Raising a lower bound with T1 and T2 operators, a few at a time: 4 electrons in 4 orbitals of [NC···CH₃···H]⁻ with C1 1.93 Å from C5 and 1.48 Å from H7

The reacting complex [NC···CH₃···H]⁻, with C1 1.93 Å from C5 and 1.48 Å from H7, in a straight line. Bond lengths in Å: C1–H3 1.08. We keep 4 electrons in 4 localized RHF/6-31G orbitals, and freeze the other 20. Filled in the mean field: 1 = σ(C1–H3), 2 = σ(C1–H7). Empty: 3 = σ*(C5–C1–H7), 4 = σ*(C1–H3).

Let a_p and b_p remove an up and a down electron from orbital p, and E_pq = a_p†a_q + b_p†b_q. Then H = Σ h_pq E_pq + ½ Σ (pq|rs) (E_pq E_rs − δ_qr E_ps) is defined by these rounded integrals, with h_pq = h_qp and (pq|rs) = (qp|rs) = (rs|pq). Any others are set to zero. That can drop small repulsion integrals. With that and the rounding, this H is only a model of the active space. Energies are in millihartree.
h11 = −1891, h22 = −1416, h33 = −1035, h44 = −976, h12 = −95, h13 = −52, h14 = −91, h23 = −112, h24 = −34, h34 = −31
(11|11) = 698, (11|22) = 350, (11|33) = 448, (11|44) = 642, (22|22) = 533, (22|33) = 456, (22|44) = 339, (33|33) = 542, (33|44) = 440, (44|44) = 640
(12|12) = 14, (13|13) = 28, (14|14) = 159, (23|23) = 122, (24|24) = 9, (34|34) = 25
(11|13) = 2, (11|23) = 96, (11|24) = 16, (22|12) = 23, (22|13) = 24, (22|14) = 49, (22|23) = −61, (22|24) = 7, (22|34) = 21, (33|12) = 9, (33|13) = 5, (33|14) = 104, (33|23) = 57, (33|24) = 5, (33|34) = 3, (44|12) = −3, (44|14) = −18, (44|23) = 95, (44|24) = 16
(12|13) = 18, (12|14) = 5, (12|23) = −2, (12|24) = 8, (12|34) = 15, (13|23) = −6, (13|24) = 13, (13|34) = 25, (14|23) = 42, (14|24) = −6, (14|34) = −2, (23|24) = 5, (23|34) = −7, (24|34) = 13

E₀ is the lowest energy of this finite-basis H for 4 electrons with total spin 0. ⟨H⟩ is linear in the moments γ_pq = ⟨E_pq⟩ and Γ(pq|rs) = ⟨E_pq E_rs⟩ − δ_qr γ_ps, the spin-free one- and two-electron reduced density matrices (RDMs). As H is real, we can take the state to be real, with γ_pq = γ_qp and Γ(pq|rs) = Γ(rs|pq) = Γ(qp|sr). Minimizing ⟨H⟩ over all values of the moments that meet a chosen set of necessary conditions is a semidefinite program, and gives a lower bound (the variational 2-RDM method, or bootstrap).

Our operators are the excitations E_pq, the triplet excitations M_pq = √6 b_p†a_q, the singlet pairs S_pq = b_q a_p + b_p a_q, the triplet pairs T_pq = √6 a_q a_p, the hole pairs S† and T†, and c_p = √2 a_p and c†. The square roots only clear fractions. Averaging a state over all directions of its spin leaves γ and Γ unchanged, so we always do so, for trial states too. Then γ and Γ determine the averages of our operators' products, through ⟨a_p†a_q⟩ = γ_pq/2, ⟨a_p†b_r†b_s a_q⟩ = [2Γ(pq|rs) + Γ(ps|rq)]/6 and ⟨a_p†a_r†a_s a_q⟩ = [Γ(pq|rs) − Γ(ps|rq)]/6, and the same with a and b exchanged.

The N-representability conditions that we impose are:
- Sum rules, two for the number of electrons and one for the total spin: Σ γ_pp = 4, Σ_r Γ(pq|rr) = 3γ_pq and Σ_r Γ(pr|rq) = 0.
- The square O†O has ⟨O†O⟩ ≥ 0 for every real combination O of the operators in a chosen basis, so that their moment matrix ⟨A†B⟩ is positive semidefinite. It has a block for each type of operator, and the constant 1 counts as type E. Complete blocks give the P (S, T), Q (S†, T†) and G (E, M) conditions.

For a cubic operator O, the three-body terms cancel in the anticommutator {O†, O} = O†O + OO†, which we take as its square. So ⟨{O†, O}⟩ ≥ 0 is one more condition on the same moments (Erdahl). Cubic operators in the basis get blocks of their own, with entries ⟨{A†, B}⟩. The blocks Ec and Ma hold the products E_pq c_r (spin 1/2) and M_pq a_r (spin 3/2), and if complete they give the T2 condition. Sc and Ta hold S_pq c_r (spin 1/2) and T_pq a_r (spin 3/2), and give T1. Not all are independent, as S_pq c_r + S_qr c_p + S_rp c_q = 0.

This H is small enough to diagonalize, so we do that first. To make a trial state, we take the main kets of the exact lowest state, and optimize and round their amplitudes. This trial state, which we don't normalize, gives an upper bound. In its kets, pq creates the singlet pair a_p†b_q† + a_q†b_p†, and pp creates a_p†b_p†.
ψ = 500|11 22⟩ − 56|11 33⟩ − 45|22 44⟩ + 11|11 23⟩ + 7|12 34⟩ − 7|22 33⟩ − 6|12 33⟩ − 6|14 23⟩ + 5|33 44⟩ − 4|12 44⟩ + 3|14 33⟩ − 2|11 34⟩ − 2|11 44⟩ − |14 22⟩ + |22 34⟩ − |23 44⟩
Its energy is U ≈ −4042.717, and its correlation energy, counted from its first ket, is 32. The orbitals hold 1.98, 1.97, 0.03 and 0.02 electrons. By the gap we mean U minus the lower bound, and by a gain or loss a rise or fall of the lower bound. We also use E₀ to judge our progress and decide when to stop.

We start with every linear and quadratic operator in the basis. The bound is then −4043.978.

At each step we look for single operators or small groups that would rule out the current minimizer, and shortlist them, mainly by cheap estimates that use ψ. We try each candidate by solving again, and keep the one that raises the bound most per operator. Those that we show or work through are picked afterwards: the winner, and a sample that favours large gains and violations. Choices are made before rounding, and ties or very near ties are broken arbitrarily. Gains, losses and computed bounds follow from the rounded gaps, so a very small gain or loss shows as zero. Moments, matrix entries, weights and other diagnostics are each rounded from unrounded values, so they can disagree in the last digits, or show as zero when small. Numbers are computed in floating point unless they are called proved. Proved bounds are rounded outwards, and the windows between them come from the printed numbers, as do percentages. By the minimizer we mean the optimal moments, taken near their analytic centre if they aren't unique.

In tables, O combines the new operators, and perhaps some already in the basis, so that its square has a negative average at the minimizer.

Steps 1 to 5, showing only what we keep:
step | gap | add | O | ⟨{O†, O}⟩ | in ψ | gain
1 | 1.261 | M32a3, M41a3 | M32a3 − 0.2 M41a3 | −0.0053 | 0.00081 | 0.483
2 | 0.778 | M31a4 | M31a4 + 0.1 M41a3 | −0.0014 | 0.0015 | 0.140
3 | 0.638 | M13a4 | M31a4 − 0.02 M13a4 | −0.0026 | 0.0015 | 0.125
4 | 0.513 | M23a4 | M31a4 − 0.02 M13a4 + 0.01 M23a4 | −0.00079 | 0.00070 | 0.067
5 | 0.446 | M32a4 | M31a4 − 0.14 M32a4 + 0.03 M23a4 − 0.02 M13a4 | −0.00078 | 0.00030 | 0.079

The dual solution is a certificate: it writes ⟨H⟩ as the bound plus nonnegative terms, such as weighted squares. A term's slack is its value in ψ, so the slacks add up to the gap and show where the bound, or ψ, falls short. In a tight certificate, an operator's square can therefore have a large weight only if the operator nearly annihilates ψ. A certificate's split into squares isn't unique, so squares that we quote in different places can come from different splits.

Step 6. The gap is 0.367. We try 27 candidates, and show 10.
Terms with most slack, taking at most one from each block: the square of E23 − 0.93 E14 − 0.66 E33 + 1.31 + … with weight 155 has 0.12; the square of S33 + 0.87 S23 + 0.68 S14 − 0.22 S34 + … with weight 18 has 0.029.
(a) The minimizer has Γ(13|22) = −0.04 (0.00 in ψ; coefficient 48 in ⟨H⟩, counting every term with this moment) and γ24 = −0.006 (0.000 in ψ; coefficient −68 in ⟨H⟩). For A = S24c3, B = S22c3 and C = S12c4,
⟨{A†, A}⟩ = 4 − 2γ22 − 2γ33 − 2γ44 + Γ(22|33) + 2Γ(22|44) + 2Γ(24|42) + Γ(33|44) = 0.0000
⟨{A†, B}⟩ = −4γ24 + 4Γ(22|24) + 2Γ(24|33) = 0.0012, ⟨{B†, B}⟩ = 8 − 8γ22 − 4γ33 + 4Γ(22|22) + 4Γ(22|33) = 0.0027
⟨{A†, C}⟩ = γ13 − Γ(12|23) − Γ(13|22) + Γ(14|43) = 0.0023, ⟨{B†, C}⟩ = 2Γ(12|43) = −0.0040, ⟨{C†, C}⟩ = 4 − 2γ11 − 2γ22 − 2γ44 + 2Γ(11|22) + Γ(11|44) + 2Γ(12|21) + Γ(22|44) = 0.009
So O = A − 0.7B − 0.5C has ⟨{O†, O}⟩ = −0.0032, against 0.00067 in ψ.
Adding S12c4, S22c3 and S24c3 gains 0.010, though none of them helps alone.
(b) The minimizer has Γ(33|33) = 0.02610 (0.02577 in ψ) and Γ(12|34) = −0.0167 (−0.0156 in ψ; coefficient 30 in ⟨H⟩). For A = M32a3, B = M11a4, C = M41a3 and D = M23a4,
⟨{A†, A}⟩ = 3γ33 − Γ(22|33) − 2Γ(23|32) − 3Γ(33|33) = 0.00276
⟨{A†, B}⟩ = 0, ⟨{B†, B}⟩ = 3γ11 − 3Γ(11|11) − Γ(11|44) − 2Γ(14|41) = 0.0040
⟨{A†, C}⟩ = −2Γ(12|34) − Γ(14|32) = 0.01779, ⟨{B†, C}⟩ = −3Γ(14|34) = −0.0058, ⟨{C†, C}⟩ = 3γ44 + Γ(11|33) − 2Γ(11|44) − Γ(13|31) − Γ(14|41) − 2Γ(33|44) − Γ(34|43) = 0.1208
⟨{A†, D}⟩ = 3Γ(23|24) = −0.019, ⟨{B†, D}⟩ = −Γ(11|23) − 2Γ(12|31) = 0.001, ⟨{C†, D}⟩ = 3Γ(14|24) = 0.048, ⟨{D†, D}⟩ = 3γ22 − 2Γ(22|33) − 2Γ(22|44) − Γ(23|32) − Γ(24|42) + Γ(33|44) − Γ(34|43) = 5.86
So O = A − 0.2B − 0.16C + 0.005D has ⟨{O†, O}⟩ = −0.00017, against 0.00025 in ψ.
Adding M11a4 gains 0.035.
Gains from other candidates: M11a2 → 0.010; M21a2 → 0.021; M21a2, M31a2 and M42a3 → 0.066; M31a2 → 0.028; M41a2 → 0.014; M42a3 → 0.010; M42a4 → 0.010; M43a4 → 0.001.
We keep M11a4, which takes two electrons from σ(C1–H3) and σ*(C1–H3) and puts one into σ(C1–H3).

Step 7. The gap is 0.332. We try 25 candidates, and show 8.
Slack in each block or other part of the certificate, leaving out any that rounds to zero: E 0.209, M 0.042, S 0.026, S† 0.017, T 0.007, T† 0.007, Ma 0.024.
The minimizer has γ23 = 0.0402 (0.0382 in ψ; coefficient −224 in ⟨H⟩) and Γ(33|44) = 0.0044 (0.0026 in ψ). For A = M31a4, B = M21a4, C = M13a4 and D = M23a4,
⟨{A†, A}⟩ = 3γ33 − 2Γ(11|33) + Γ(11|44) − Γ(13|31) − Γ(14|41) − 2Γ(33|44) − Γ(34|43) = 0.00255
⟨{A†, B}⟩ = 3γ23 − 2Γ(11|23) − Γ(12|31) − 2Γ(23|44) − Γ(24|43) = 0.00056, ⟨{B†, B}⟩ = 3γ22 − 2Γ(11|22) + Γ(11|44) − Γ(12|21) − Γ(14|41) − 2Γ(22|44) − Γ(24|42) = 0.00175
⟨{A†, C}⟩ = −3Γ(13|13) = 0.0922, ⟨{B†, C}⟩ = −3Γ(12|13) = −0.0023, ⟨{C†, C}⟩ = 3γ11 − 2Γ(11|33) − 2Γ(11|44) − Γ(13|31) − Γ(14|41) + Γ(33|44) − Γ(34|43) = 5.86
⟨{A†, D}⟩ = −3Γ(13|23) = −0.0650, ⟨{B†, D}⟩ = −Γ(12|23) − 2Γ(13|22) + Γ(13|44) − Γ(14|43) = 0.0300, ⟨{C†, D}⟩ = 3γ12 − 2Γ(12|33) − 2Γ(12|44) − Γ(13|32) − Γ(14|42) = 0.00, ⟨{D†, D}⟩ = 3γ22 − 2Γ(22|33) − 2Γ(22|44) − Γ(23|32) − Γ(24|42) + Γ(33|44) − Γ(34|43) = 5.86
So O = A − 0.5B − 0.016C + 0.014D has ⟨{O†, O}⟩ = −0.00015, against 0.00083 in ψ.
Adding M21a4 gains 0.032.
Other candidates:
add | O | ⟨{O†, O}⟩ | in ψ | gain
M11a2 | M11a2 − 0.6 M31a4 + 0.5 M32a3 | −0.0021 | 0.00070 | 0.012
M12a4 | M32a3 − 0.15 M41a3 − 0.1 M11a4 − 0.03 M12a4 + 0.005 M23a4 | −0.000056 | 0.000094 | 0.015
M33a4 | M33a4 − 0.6 M11a4 + 0.5 M31a4 − 0.02 M23a4 | −0.0022 | 0.0012 | 0.008
S13c4 | S13c4 | −0.00039 | 0.00013 | 0.001
S24c1 | S24c1 | −0.00046 | 0.00050 | 0.002
S24c1, S24c3, S44c1 | S24c1 + 0.8 S24c3 + 0.4 S44c1 | −0.0030 | 0.0010 | 0.012
S24c3 | S24c3 | −0.00010 | 0.0010 | 0.000
We keep M21a4, which takes two electrons from σ(C1–H3) and σ*(C1–H3) and puts one into σ(C1–H7). Since M21a4 takes an electron from the nearly empty σ*(C1–H3), and its adjoint puts an electron into the nearly full σ(C1–H3), both nearly annihilate ψ, and its square averages to only 0.0014 there. The new certificate has M21a4 in the square of M31a4 − 0.52 M32a3 − 0.19 M21a4 + 0.11 M11a4 + …, with weight 162, and its cross terms with M21a4 supply 121 of the coefficient 192 of Γ(11|23) in ⟨H⟩.

Step 8. The gap is 0.300. We try 25 candidates, and show 7.
The minimizer has Γ(22|44) = 0.0324 (0.0339 in ψ). For A = S24c3 and B = S33c4,
⟨{A†, A}⟩ = 4 − 2γ22 − 2γ33 − 2γ44 + Γ(22|33) + 2Γ(22|44) + 2Γ(24|42) + Γ(33|44) = −0.0005
⟨{A†, B}⟩ = 2γ23 − 2Γ(23|33) − 2Γ(23|44) − 2Γ(24|43) = 0.09, ⟨{B†, B}⟩ = 8 − 8γ33 − 4γ44 + 4Γ(33|33) + 4Γ(33|44) = 7.81
So O = A − 0.01B has ⟨{O†, O}⟩ = −0.0015, against 0.00007 in ψ.
Adding S24c3 and S33c4 gains 0.016, and separately they gain 0.002 and 0.000.
Other candidates:
add | O | ⟨{O†, O}⟩ | in ψ | gain
M22a4 | M11a4 − 0.9 M31a4 + 0.7 M22a4 | −0.0017 | 0.0019 | 0.029
M31a2 | M32a3 − 0.14 M41a3 − 0.006 M31a2 + 0.005 M23a4 | −0.00014 | 0.00029 | 0.011
M33a4 | M31a4 + 0.9 M33a4 − 0.5 M11a4 | −0.0026 | 0.0026 | 0.029
M41a4 | M41a4 − 0.14 M32a4 | −0.00085 | 0.00019 | 0.030
M42a4 | M31a4 − M42a4 − 0.2 M41a3 + 0.02 M23a4 | −0.0015 | 0.0012 | 0.008
M43a4 | M43a4 − 0.9 M21a4 | −0.0021 | 0.00074 | 0.012
We keep M41a4, which takes two electrons from σ(C1–H3) and σ*(C1–H3) and puts one into σ*(C1–H3).

Step 9. The gap is 0.270. We try 23 candidates, and show 9.
Terms with most slack: the square of E14 + 0.39 E23 + 0.16 E33 − 0.15 + … with weight 406 has 0.09; the square of S33 + 0.84 S23 − 0.45 S44 + 0.4 S14 + … with weight 33 has 0.035.
(a) The minimizer has Γ(33|44) = 0.0045 (0.0026 in ψ). For A = M42a3, B = M41a3, C = M32a4 and D = M13a4,
⟨{A†, A}⟩ = 3γ44 + Γ(22|33) − 2Γ(22|44) − Γ(23|32) − Γ(24|42) − 2Γ(33|44) − Γ(34|43) = 0.00234
⟨{A†, B}⟩ = Γ(12|33) − 2Γ(12|44) − Γ(13|32) − Γ(14|42) = 0.00491, ⟨{B†, B}⟩ = 3γ44 + Γ(11|33) − 2Γ(11|44) − Γ(13|31) − Γ(14|41) − 2Γ(33|44) − Γ(34|43) = 0.1205
⟨{A†, C}⟩ = −3Γ(34|34) = −0.01157, ⟨{B†, C}⟩ = 0, ⟨{C†, C}⟩ = 3γ33 − 2Γ(22|33) + Γ(22|44) − Γ(23|32) − Γ(24|42) − 2Γ(33|44) − Γ(34|43) = 0.118
⟨{A†, D}⟩ = 3Γ(14|24) = 0.0490, ⟨{B†, D}⟩ = 3Γ(14|14) = −0.536, ⟨{C†, D}⟩ = −3Γ(13|23) = −0.065, ⟨{D†, D}⟩ = 3γ11 − 2Γ(11|33) − 2Γ(11|44) − Γ(13|31) − Γ(14|41) + Γ(33|44) − Γ(34|43) = 5.86
So O = A − 0.12B + 0.1C − 0.02D has ⟨{O†, O}⟩ = −0.00017, against 0.00040 in ψ.
Adding M42a3 gains 0.042.
(b) The minimizer has Γ(13|42) = −0.0006 (0.0000 in ψ; coefficient 26 in ⟨H⟩) and Γ(33|44) = 0.0045 (0.0026 in ψ). For A = M21a4 and B = M43a4,
⟨{A†, A}⟩ = 3γ22 − 2Γ(11|22) + Γ(11|44) − Γ(12|21) − Γ(14|41) − 2Γ(22|44) − Γ(24|42) = 0.0012
⟨{A†, B}⟩ = −Γ(12|43) − 2Γ(13|42) = 0.0032, ⟨{B†, B}⟩ = 3γ44 − Γ(33|44) − 2Γ(34|43) − 3Γ(44|44) = 0.0017
So O = A − 0.9B has ⟨{O†, O}⟩ = −0.0032, against 0.00064 in ψ.
Adding M43a4 gains 0.016.
(c) The minimizer has Γ(33|44) = 0.0045 (0.0026 in ψ) and Γ(13|33) = 0.0014 (0.0006 in ψ; coefficient 10 in ⟨H⟩). For A = M31a4 and B = M33a4,
⟨{A†, A}⟩ = 3γ33 − 2Γ(11|33) + Γ(11|44) − Γ(13|31) − Γ(14|41) − 2Γ(33|44) − Γ(34|43) = 0.0024
⟨{A†, B}⟩ = −3Γ(13|33) + Γ(13|44) − Γ(14|43) = −0.00356, ⟨{B†, B}⟩ = 3γ33 − 3Γ(33|33) − Γ(33|44) − 2Γ(34|43) = 0.0036
So O = A + 0.8B has ⟨{O†, O}⟩ = −0.0010, against 0.0030 in ψ.
Adding M33a4 gains 0.027.
Gains from other candidates: M12a4 → 0.021; M22a4 → 0.027; M31a2 → 0.008; M31a3 → 0.002; S13c2, S14c3 and S33c2 → 0.018; S13c2 and S33c2 → 0.009.
We keep M42a3, which takes two electrons from σ(C1–H7) and σ*(C5–C1–H7) and puts one into σ*(C1–H3). Since M42a3 takes an electron from the nearly empty σ*(C5–C1–H7), and its adjoint takes an electron from the nearly empty σ*(C1–H3), both nearly annihilate ψ, and its square averages to only 0.0025 there. The new certificate has M42a3 in the square of M42a3 + 0.54 M31a4 − 0.19 M21a4 − 0.09 M32a3 + …, with weight 107, and its cross terms with M42a3 supply 39 of the coefficient 42 of Γ(22|34) in ⟨H⟩.

Step 10. The gap is 0.228. We try 22 candidates, and show 7.
add | O | ⟨{O†, O}⟩ | in ψ | gain
M11a2 | M11a2 − 0.5 M31a4 + 0.5 M32a3 | −0.0015 | 0.00055 | 0.010
M11a3 | M21a4 − 0.4 M11a3 | −0.00041 | 0.00082 | 0.006
M12a3 | M42a3 − 0.8 M32a3 + 0.6 M41a4 + 0.5 M31a4 − 0.4 M12a3 − 0.027 M13a4 | −0.00015 | 0.00026 | 0.005
M12a4 | M21a4 − 0.8 M31a4 − 0.4 M42a3 + 0.1 M12a4 + 0.02 M13a4 − 0.013 M23a4 | −0.00031 | 0.00042 | 0.018
M31a3 | M42a3 − 0.4 M31a3 + 0.2 M11a4 − 0.12 M41a3 − 0.02 M13a4 | −0.00060 | 0.00060 | 0.009
M43a4 | M21a4 − 0.9 M43a4 | −0.0021 | 0.00064 | 0.013
S13c4, S22c3 | S13c4 − 0.3 S22c3 | −0.00062 | 0.000080 | 0.005
We keep M12a4, which takes two electrons from σ(C1–H7) and σ*(C1–H3) and puts one into σ(C1–H3).

Step 11. The gap is 0.210. We try 23 candidates, and show 7.
Slack by part: E 0.157, M 0.019, S 0.016, S† 0.005, Ma 0.013.
add | O | ⟨{O†, O}⟩ | in ψ | gain
M11a2 | M11a2 − 0.5 M21a4 − 0.5 M31a4 + 0.1 M41a3 | −0.0011 | 0.00059 | 0.044
M12a3, M22a4, M33a4 | M12a3 + 0.9 M33a4 − 0.1 M22a4 − 0.02 M23a4 | −0.0020 | 0.00073 | 0.023
M31a3 | M42a3 − 0.4 M31a3 − 0.12 M41a3 − 0.02 M13a4 − 0.007 M23a4 | −0.00028 | 0.00057 | 0.006
M41a2 | M21a4 + 0.7 M41a4 + 0.13 M12a4 − 0.1 M32a4 − 0.03 M41a3 + 0.01 M41a2 | −0.00020 | 0.00016 | 0.009
M42a4 | M42a4 − 0.7 M31a4 + 0.2 M41a3 + 0.1 M12a4 − 0.01 M23a4 | −0.0011 | 0.00058 | 0.044
M43a4 | M21a4 − 0.9 M43a4 | −0.0013 | 0.00064 | 0.013
S24c3, S33c4 | S24c3 − 0.01 S33c4 | −0.00030 | 0.000070 | 0.003
We keep M11a2, which takes two electrons from σ(C1–H3) and σ(C1–H7) and puts one into σ(C1–H3). The new certificate has M11a2 in the square of M11a2 − 0.48 M32a3 + 0.18 M41a3 − 0.05 M31a4 + …, with weight 266, and its cross terms with M11a2 supply 25 of the coefficient 30 of Γ(12|43) in ⟨H⟩.

Step 12. The gap is 0.166. We try 22 candidates, and show 6.
Terms with most slack: the square of E23 + 0.42 E14 + 0.13 E32 + 0.08 E33 + … with weight 264 has 0.085; the square of M13 − 0.52 M23 + 0.41 M24 + 0.34 M33 + … with weight 16 has 0.021.
add | O | ⟨{O†, O}⟩ | in ψ | gain
M11a3, M31a3, M41a2 | M31a3 − 0.8 M11a4 + 0.6 M11a3 + 0.3 M32a4 − 0.02 M41a2 | −0.0015 | 0.00079 | 0.028
M33a4 | M31a4 + M33a4 − 0.4 M11a4 − 0.1 M32a4 − 0.01 M13a4 | −0.0013 | 0.00083 | 0.010
M43a4 | M41a4 − 0.9 M43a4 − 0.2 M32a4 − 0.12 M12a4 | −0.0014 | 0.00070 | 0.019
S23c4, S33c1, S33c4 | S23c4 − 0.2 S33c1 + 0.02 S33c4 | −0.00037 | 0.00034 | 0.024
S24c1, S24c3 | S24c1 + 0.9 S24c3 | −0.00052 | 0.00035 | 0.003
S24c3, S33c4 | S24c3 − 0.01 S33c4 | −0.00011 | 0.000070 | 0.002
We keep M43a4, which takes two electrons from σ*(C5–C1–H7) and σ*(C1–H3) and puts one into σ*(C1–H3).

Step 13. The gap is 0.147. We try 19 candidates, and show 8.
(a) The minimizer has γ23 = 0.0390 (0.0382 in ψ; coefficient −224 in ⟨H⟩). For A = M33a4, B = M21a3 and C = M23a4,
⟨{A†, A}⟩ = 3γ33 − 3Γ(33|33) − Γ(33|44) − 2Γ(34|43) = 0.00426
⟨{A†, B}⟩ = Γ(12|34) + 2Γ(14|32) = 0.0139, ⟨{B†, B}⟩ = 3γ22 − 2Γ(11|22) + Γ(11|33) − Γ(12|21) − Γ(13|31) − 2Γ(22|33) − Γ(23|32) = 0.122
⟨{A†, C}⟩ = 3γ23 − 3Γ(23|33) − 2Γ(23|44) − Γ(24|43) = 0.1326, ⟨{B†, C}⟩ = Γ(12|24) + Γ(13|34) + 2Γ(14|22) − Γ(14|33) = −0.006, ⟨{C†, C}⟩ = 3γ22 − 2Γ(22|33) − 2Γ(22|44) − Γ(23|32) − Γ(24|42) + Γ(33|44) − Γ(34|43) = 5.86
So O = A − 0.1B − 0.02C has ⟨{O†, O}⟩ = −0.00028, against 0.00012 in ψ.
Adding M21a3 and M33a4 gains 0.044, and separately they gain 0.004 and 0.005.
(b) The minimizer has Γ(11|23) = 0.0777 (0.0760 in ψ; coefficient 192 in ⟨H⟩). For A = M21a2, B = M32a4 and C = M31a2,
⟨{A†, A}⟩ = 3γ22 − Γ(11|22) − 2Γ(12|21) − 3Γ(22|22) = 0.00430
⟨{A†, B}⟩ = Γ(12|34) + 2Γ(14|32) = 0.0139, ⟨{B†, B}⟩ = 3γ33 − 2Γ(22|33) + Γ(22|44) − Γ(23|32) − Γ(24|42) − 2Γ(33|44) − Γ(34|43) = 0.123
⟨{A†, C}⟩ = 3γ23 − 2Γ(11|23) − Γ(12|31) − 3Γ(22|23) = −0.1326, ⟨{B†, C}⟩ = Γ(12|24) + Γ(13|34) − Γ(14|22) + 2Γ(14|33) = 0.005, ⟨{C†, C}⟩ = 3γ33 + Γ(11|22) − 2Γ(11|33) − Γ(12|21) − Γ(13|31) − 2Γ(22|33) − Γ(23|32) = 5.86
So O = A − 0.11B + 0.02C has ⟨{O†, O}⟩ = −0.00025, against 0.00011 in ψ.
Adding M21a2 and M31a2 gains 0.034, and separately they gain 0.002 and 0.002.
Gains from other candidates: M12a3 → 0.006; M21a2 → 0.002; M21a3, M22a4 and M33a4 → 0.044; M21a3, M22a4 and M41a2 → 0.052; M22a4 → 0.005; M33a4 and M41a2 → 0.023.
We keep M21a3 and M33a4. The new certificate has M21a3 in the square of M33a4 + 0.41 M11a2 − 0.22 M43a4 − 0.12 M21a3 + 0.08 M41a3 + …, with weight 131, and its cross terms with M21a3 supply 2.4 of the coefficient 10 of Γ(12|41) in ⟨H⟩.

Step 14. The gap is 0.103. We try 11 candidates.
Terms with most slack: the square of E14 + 0.64 E23 + 0.3 E24 + 0.15 E13 + … with weight 184 has 0.047; the square of M13 + 0.71 M14 + 0.43 M24 + 0.39 M23 + … with weight 12 has 0.011.
As a check, we then solve for each operator not yet in block Ma, with these gains: M11a3 → 0.004; M12a3 → 0.006; M21a2 → 0.003; M22a3 → 0.004; M22a4 → 0.000; M31a2 → 0.002; M31a3 → 0.003; M41a2 → 0.008; M42a4 → 0.000.
The best of these is also the best of our candidates. We keep M41a2, which takes two electrons from σ(C1–H3) and σ(C1–H7) and puts one into σ*(C1–H3).

With 16 operators added, the bound is −4042.812 and the gap is 0.095. We stop here, because little is left to gain in this way.

Gains from completing one block: Ec → 0.075; Ma → 0.010; Sc → 0.010; Ta → 0.000.
Completing every cubic block would leave a gap of 0.020.

To see which of the first 13 choices still matter, we take each out of the final basis in turn:
operators | gain when added | loss if removed now
M32a3, M41a3 | 0.483 | 0.021
M31a4 | 0.140 | 0.022
M13a4 | 0.125 | 0.005
M23a4 | 0.067 | 0.045
M32a4 | 0.079 | 0.008
M11a4 | 0.035 | 0.018
M21a4 | 0.032 | 0.019
M41a4 | 0.030 | 0.018
M42a3 | 0.042 | 0.003
M12a4 | 0.018 | 0.014
M11a2 | 0.044 | 0.017
M43a4 | 0.019 | 0.005
M21a3, M33a4 | 0.044 | 0.048

Call an orbital full if it holds over 1.5 electrons in ψ, empty if under 0.5, and otherwise half-full. This is what the bound loses when a whole class of operators is taken out of the basis, leaving aside the constant and any linear operators:
block | takes electrons from | puts them into | operators | loss
Ma | full, full | full | 1 | 0.017
Ma | empty, full | full | 4 | 0.140
Ma | empty, empty | full | 2 | 0.078
Ma | empty, full | empty | 6 | 0.217
Ma | empty, empty | empty | 2 | 0.044
Ma | full, full | empty | 1 | 0.008

The sum-of-squares certificate for the conditions that we chose, rounded to rational numbers and verified in exact arithmetic, proves E₀ ≥ −4042.812. These are some of its main squares:
weight | operator | slack
173 | E14 + 0.67 E23 + 0.35 E24 + 0.15 E13 + … | 0.046
164 | S33 + 0.25 S23 − 0.17 S34 + 0.11 S14 + … | 0.008
202 | M32a3 − 0.88 M11a2 − 0.2 M41a3 − 0.12 M11a4 + … | 0.003
134 | M33a4 + 0.3 M11a2 − 0.21 M43a4 − 0.11 M21a3 + … | 0.006
98 | M41a4 + 0.37 M11a4 − 0.2 M21a4 + 0.15 M42a3 + … | 0.002
68 | M31a4 − 0.74 M21a4 + 0.4 M42a3 + 0.09 M11a4 + … | 0.001

With the trial state, we have proved −4042.812 ≤ E₀ ≤ −4042.716, a window of 0.096, or 0.30% of ψ's correlation energy. Our earlier diagonalization gave E₀ ≈ −4042.737, so the lower bound is off by 0.075 and the upper by 0.021.